Quantum Max Cut on a graph with 6 vertices and 8 edges

On 6 qubits, hᵢⱼ = (1 − SWAPᵢⱼ)/2 projects on a singlet. Bound the top eigenvalue λ of Σ hᵢⱼ over the 8 edges 1–2, 1–3, 2–3, 2–4, 3–4, 4–5, 4–6, 5–6.

Bounds are rounded outwards (lower ones down, upper ones up). Percentages come from the printed bounds, and the share of λ that the matching achieves is rounded down.

Any state's score bounds λ from below. A maximum cut, {1,4,6} | {2,3,5}, misses 2–3, 4–6, and scores 6/2 as a product state. Singlets on the matching 1–3, 2–4, 5–6 leave 1/4 on the other edges, and score 3 + 5/4 = 4.25.

From above, a star of d edges has Σh ≤ (d+1)/2, so the positive parts of 2⟨h⟩ − 1 form a fractional matching. Its dual, yᵢ + yⱼ ≥ 1 with y = 1/2 on every vertex, gives λ ≤ (8 + 3)/2 = 5.5.

Squares of Hermitian operators are nonnegative, and expand by h² = h and {hᵢⱼ, hᵢₖ} = (hᵢⱼ + hᵢₖ − hⱼₖ)/2. Images are under the 4 symmetries generated by (2 3) and (5 6).
  (3 − 2(h₁₂ + h₂₃ + h₂₄))² = 9 − 4(h₁₂ + h₂₃ + h₂₄) − 2(h₁₃ + h₁₄ + h₃₄), weight 1, 2 images
  (3 − 2(h₄₅ + h₄₆ + h₅₆))² = 9 − 6(h₄₅ + h₄₆ + h₅₆), weight 1
The weighted sum is ≥ 0, with constant 2×9 + 9 = 27. Dropping non-edges, each coefficient of −h should reach 6:
  1–2, 1–3: 4 + 2 = 6
  2–3: 2×4 = 8
  2–4, 3–4: 4 + 2 = 6
  4–5, 4–6: 6
  5–6: 6
So λ ≤ 27/6 = 4.5.

An eigenstate of total spin 0 attains this, so λ = 4.5 exactly, and the stars are 22% off. At level k of a hierarchy, a semidefinite program finds the best sum of squares of degree-k polynomials in Paulis or swaps:
  Pauli level 1 (8 moments): λ ≤ 5.3751, 19% off
  swap level 1 (25 moments): λ ≤ 4.50001, <0.001% off

Total spin 3 scores 0. For each lower total spin S, the top eigenvalue, and its bound from swap level 1 with ⟨hS²⟩ = S(S+1)⟨h⟩ imposed:
  S = 2, irrep [5,1], dimension 6 − 1 = 5: x/2 ≈ 2.618, where x² − 6x + 4 = 0; bound 2.619
  S = 1, irrep [4,2], dimension 15 − 6 = 9: x/2 ≈ 3.930, where x³ − 13x² + 46x − 44 = 0; bound 3.948
  S = 0, irrep [3,3], dimension 20 − 15 = 5: 4.5; bound 4.501
Only S = 0 has a bound reaching λ.

By the printed squares alone, the matching achieves 4.25/4.5 ≥ 94.4% of λ.